How a Zeeman field on Al polarizes the rest of HAlSe

HAlSe is linear, in the order H–Al–Se along z. It has Al–H = 1.57 Å and Al–Se = 2.13 Å. Ĥ is the Coulomb Hamiltonian of 10 electrons (38 more are frozen) in 9 orbitals: 10σ² 11σ² 12σ² 5π⁴ of Hartree–Fock (RHF) in cc-pVDZ, and the 4 virtual combinations closest to the STO-3G space. Its rounded integrals define a finite-basis problem, not the continuum one. Energies are in Eh, with totals counted from E(RHF) = −2642.340 Eh. The Fock levels are 10σ −0.840 (86% on Se), 11σ −0.559 (51% on H), 12σ −0.408 (64% on Se), 5π −0.328 (87% on Se), 6π 0.172 (86% on Al), 13σ 0.196 (51% on Al) and 14σ 0.612 (65% on Al). Percentages are uncertified weights of orbitals on atoms and, below, of vectors in excitations i → a of the RHF determinant (only the largest are listed).

ψ is the lowest of 1436 ¹A₁ states (in C₂v), with energy E₀. Let O_b be the valence spin S_z on atom b, in Löwdin-orthogonalized projections of the valence STO-3G functions. Adding −εO_a to Ĥ, where a is Al, changes ⟨O_b⟩ by εR_b to first order. Bound R_b, first when b is Se. Bounds are rounded outwards. Widths are taken from the printed bounds; other table entries, intermediate steps and diagnostics use unrounded values.

As an exception, the self-response's ratio to the uncoupled one comes from the printed numbers. Its range is rounded outwards.

R_b = 2⟨f|K⁻¹|g⟩, where K = Ĥ − E₀, and f and g are O_aψ and O_bψ, both triplets. An untimed diagonalization, then verified, supplies ψ and the gap in K ⪰ Δ for each symmetry in which f has a part:
symmetry | states | lowest state | Δ | f consists of | ‖f‖ | ‖g‖ | ⟨f, g⟩
³A₁ | 1880 | 88% 5π → 6π | 0.203 | 35% 5π → 6π and 22% 11σ → 13σ | 0.6664 | 0.5536 | −0.3021

For any x and y, with residuals r = f − Kx and s = g − Ky, J = ⟨f, y⟩ + ⟨x, s⟩ is off by ⟨r|K⁻¹|s⟩. As ‖2K⁻¹ − 1/Δ‖ ≤ 1/Δ, R_b lies in 2J + (⟨r, s⟩ ± ‖r‖‖s‖)/Δ (Barnsley–Robinson). With x = y = 0 this is (−0.3021 ± 0.6664×0.5536)/0.203 ≈ [−3.31, 0.33]. Taking x = f/ω, with f's mean excitation energy ω = 0.362, and y likewise, gives −1.8958 + (−0.1402 ± 0.4039×0.4170)/0.203 ≈ [−3.42, −1.75]. Later rows make J stationary in larger spaces: the span of O_cψ over all atoms c, or excitations of the determinant. Widths are relative to the uncertified R_b = −2.45.
x and y | dimension | ms | 2J | centre shift | ± | R_b | relative width | R_a
x = y = 0 | 0 | 9 | 0 | −1.488 | 1.818 | [−3.31, 0.33] | 149% | [0.00, 4.38]
x ∝ f, y ∝ g | 1 | 15 | −1.896 | −0.691 | 0.83 | [−3.42, −1.75] | 68% | [2.45, 4.06]
span of all O_cψ | 2 | 14 | −1.904 | −0.789 | 0.861 | [−3.56, −1.83] | 71% | [2.51, 4.25]
singles | 8 | 38 | −1.881 | −1.4 | 1.554 | [−4.84, −1.72] | 127% | [2.46, 5.83]
up to doubles | 73 | 35 | −2.123 | −0.941 | 1.086 | [−4.15, −1.97] | 89% | [2.72, 5.20]
up to triples | 373 | 29 | −2.414 | −0.163 | 0.18 | [−2.76, −2.39] | 15% | [3.10, 3.50]
up to quadruples | 972 | 70 | −2.4443 | −0.0237 | 0.027 | [−2.496, −2.441] | 2.2% | [3.136, 3.199]
up to quintuples | 1568 | 130 | −2.44802 | −0.00281 | 0.00345 | [−2.4543, −2.4473] | 0.29% | [3.1408, 3.1498]

For all atoms, beside the uncertified sum over uncoupled RHF orbitals:
b | bonds from Al | ⟨f, g⟩ | uncoupled | x ∝ f, y ∝ g | span of all O_cψ | up to quintuples | first of all the trial spaces to fix the sign
Al | 0 | 0.4441 | 1.004 | [2.45, 4.06] | [2.51, 4.25] | [3.1408, 3.1498] | x ∝ f, y ∝ g
H | 1 | −0.1420 | −0.247 | [−1.09, −0.40] | [−1.04, −0.33] | [−0.6971, −0.6918] | x ∝ f, y ∝ g
Se | 1 | −0.3021 | −0.756 | [−3.42, −1.75] | [−3.56, −1.83] | [−2.4543, −2.4473] | x ∝ f, y ∝ g

The signs provably alternate with the number of bonds. By the best bounds on R_a, the self-response is 3.12 to 3.14 times the uncoupled one.